Certifying the spin gap of a nine-site piece of the triangular lattice in the attractive Hubbard model

The sites, with one orbital each, lie on a triangular grid:

 1   2   3   4   5
   6       7
         8   9

The 11 nearest-neighbour bonds are 1–2–3–4–5, 7–8–9, 1–6, 2–6, 3–7, 4–7 and 7–9. The Hamiltonian is H = −t Σ hᵢⱼ + U Σ nᵢ↑nᵢ↓, where hᵢⱼ = Σσ (c†ᵢσ cⱼσ + h.c.) hops along a bond. Here t = 1 and U = −4, so energies are in units of t.

For nine electrons in this finite lattice model, E(S) is the lowest energy with total spin S. Which spin lies lowest, and by how much?

Bounds are rounded outwards (lower ones down, upper ones up). Gaps and percentages come from the rounded numbers.

The one-electron levels are −2.747, −2.050, −1.217, −0.249, 0.771, 1 (twice), 1.670 and 1.823, so nine free electrons leave an open shell, with one in the orbital at 0.771. Site by site, the frontier orbital is (0.30, −0.54, −0.19, 0.32, −0.42, 0.30, 0.36, −0.20, −0.20) at 0.771. The table has the first four of the five possible spins.

S | multiplets | free electrons | E(S) ≤ (numerical eigenvector)
1/2 | 8,820 | −11.76 | −23.110
3/2 | 5,760 | −10.51 | −19.888
5/2 | 1,215 | −8.29 | −15.165
7/2 | 80 | −4.57 | −8.294

The trial states suggest Δ = E(3/2) − E(1/2) ≈ 3.222, but a positive lower bound on Δ needs a lower bound on E(3/2) above −23.110. We minimize ⟨H⟩ over moments for which ⟨A†B⟩ is a positive semidefinite matrix, and verify the dual solution in interval arithmetic. The sector enters as ⟨A†Z⟩ = 0 for Z = Σnᵢ − 9 and the total Sᶻ − S and S⁺, which annihilate a multiplet's top state. Moments are averaged over the four permutations of the sites that preserve H. Rung 0 draws A and B from 1, cᵢσ, nᵢ, nᵢ↑nᵢ↓, cᵢ↑cᵢ↓ and the spins Sᵢ, and each later rung adds a family, all together with adjoints, spin-rotated images and i ↔ j.

rung | added | moments | seconds | E(1/2) ≥ | E(3/2) ≥ | Δ ≥ | Δ ≤
0 | – | 314 and 314 | 0.2 | −27.757 | −22.508 | 0.602 | 7.869
1 | nᵢ↓cᵢ↑ on the 9 sites | 448 and 448 | 0.3 | −24.065 | −20.659 | 2.451 | 4.177
2 | c†ⱼ↓cᵢ↑cᵢ↓ on the 11 bonds | 988 and 988 | 1.4 | −23.736 | −20.339 | 2.771 | 3.848
3 | nᵢcⱼ↑ on the 11 bonds | 1788 and 1788 | 4.4 | −23.356 | −20.092 | 3.018 | 3.468
4 | c†c and cc on all 36 pairs (the D, Q and G conditions) | 3608 and 3608 | 40 | −23.291 | −20.025 | 3.085 | 3.403
5 | c†ₖ↓cᵢ↑cᵢ↓ on the 10 pairs i, k two bonds apart | 4381 and 4381 | 64 | −23.265 | −20.006 | 3.104 | 3.377

Rung 0 is the first to prove Δ > 0, and the last bracket is 8.5% as wide as the expected gap. For the other spins, rung 0 without the condition on S⁺ gives E(S) ≥ −16.291 for all S ≥ 5/2. So the ground state is a doublet, and these bounds put every other spin at least 3.104 higher. The differences of each rung's two lower bounds, 3.406, 3.397, 3.264, 3.266 and 3.259 from rung 1 on, are only estimates. At rung 3, a rotation-invariant mixture with only ⟨S²⟩ ≥ 15/4 has 916 moments and gives E(3/2) ≥ −24.086, a loss of 3.994. Keeping Sᶻ = 3/2 but dropping the condition on S⁺ gives −20.092, with no loss at these digits.

Some uncertified moments at rung 5, beside the symmetry-averaged trial states', are:

moment | S = 1/2, optimum | S = 1/2, trial | S = 3/2, optimum | S = 3/2, trial
⟨Sᶻ₁⟩ | 0.047 | 0.044 | 0.158 | 0.115
⟨Sᶻ₂⟩ | 0.087 | 0.097 | 0.166 | 0.171
⟨Sᶻ₃⟩ | 0.068 | 0.069 | 0.161 | 0.153
⟨Sᶻ₄⟩ | 0.072 | 0.083 | 0.136 | 0.126
⟨Sᶻ₅⟩ | 0.038 | 0.042 | 0.193 | 0.203
⟨Sᶻ₇⟩ | 0.067 | 0.066 | 0.124 | 0.125
⟨Sᶻ₈⟩ | 0.037 | 0.027 | 0.203 | 0.246
⟨h₁₂⟩ | 0.778 | 0.763 | 0.770 | 0.741
⟨h₁₆⟩ | 1.150 | 1.247 | 1.033 | 1.213
⟨h₂₃⟩ | 1.028 | 1.070 | 0.915 | 0.912
⟨h₃₄⟩ | 0.804 | 0.801 | 0.794 | 0.829
⟨h₃₇⟩ | 0.732 | 0.726 | 0.721 | 0.710
⟨h₄₅⟩ | 0.939 | 0.891 | 1.094 | 1.140
⟨h₄₇⟩ | 0.891 | 0.933 | 0.810 | 0.810
⟨h₇₈⟩ | 0.786 | 0.778 | 0.797 | 0.811
electrons per orbital at −0.249 | 1.770 | 1.831 | 1.096 | 1.038
electrons per orbital at 0.771 | 0.862 | 0.952 | 0.911 | 0.966
electrons per orbital at 1.000 | 0.269 | 0.197 | 0.574 | 0.557
electrons per orbital at 1.670 | 0.160 | 0.149 | 0.136 | 0.115
electrons per orbital at 1.823 | 0.144 | 0.127 | 0.107 | 0.104

For other values of U the first rungs give these lower bounds on Δ.

U | E(1/2) ≤ | E(3/2) ≤ | difference | rung 1 | rung 2 | rung 3
−8 | −37.191 | −30.939 | 6.252 | 4.905 | 5.433 | 5.883
−2 | −16.961 | −14.878 | 2.083 | 1.781 | 1.910 | 2.012
1 | −9.600 | −8.681 | 0.919 | 0.801 | 0.844 | 0.889
2 | −7.795 | −7.081 | 0.714 | 0.246 | 0.386 | 0.536
4 | −5.247 | −4.712 | 0.535 | −0.568 | −0.361 | −0.005
8 | −2.929 | −2.661 | 0.268 | −0.846 | −0.724 | −0.283
16 | −1.512 | −1.377 | 0.135 | −0.570 | −0.523 | −0.224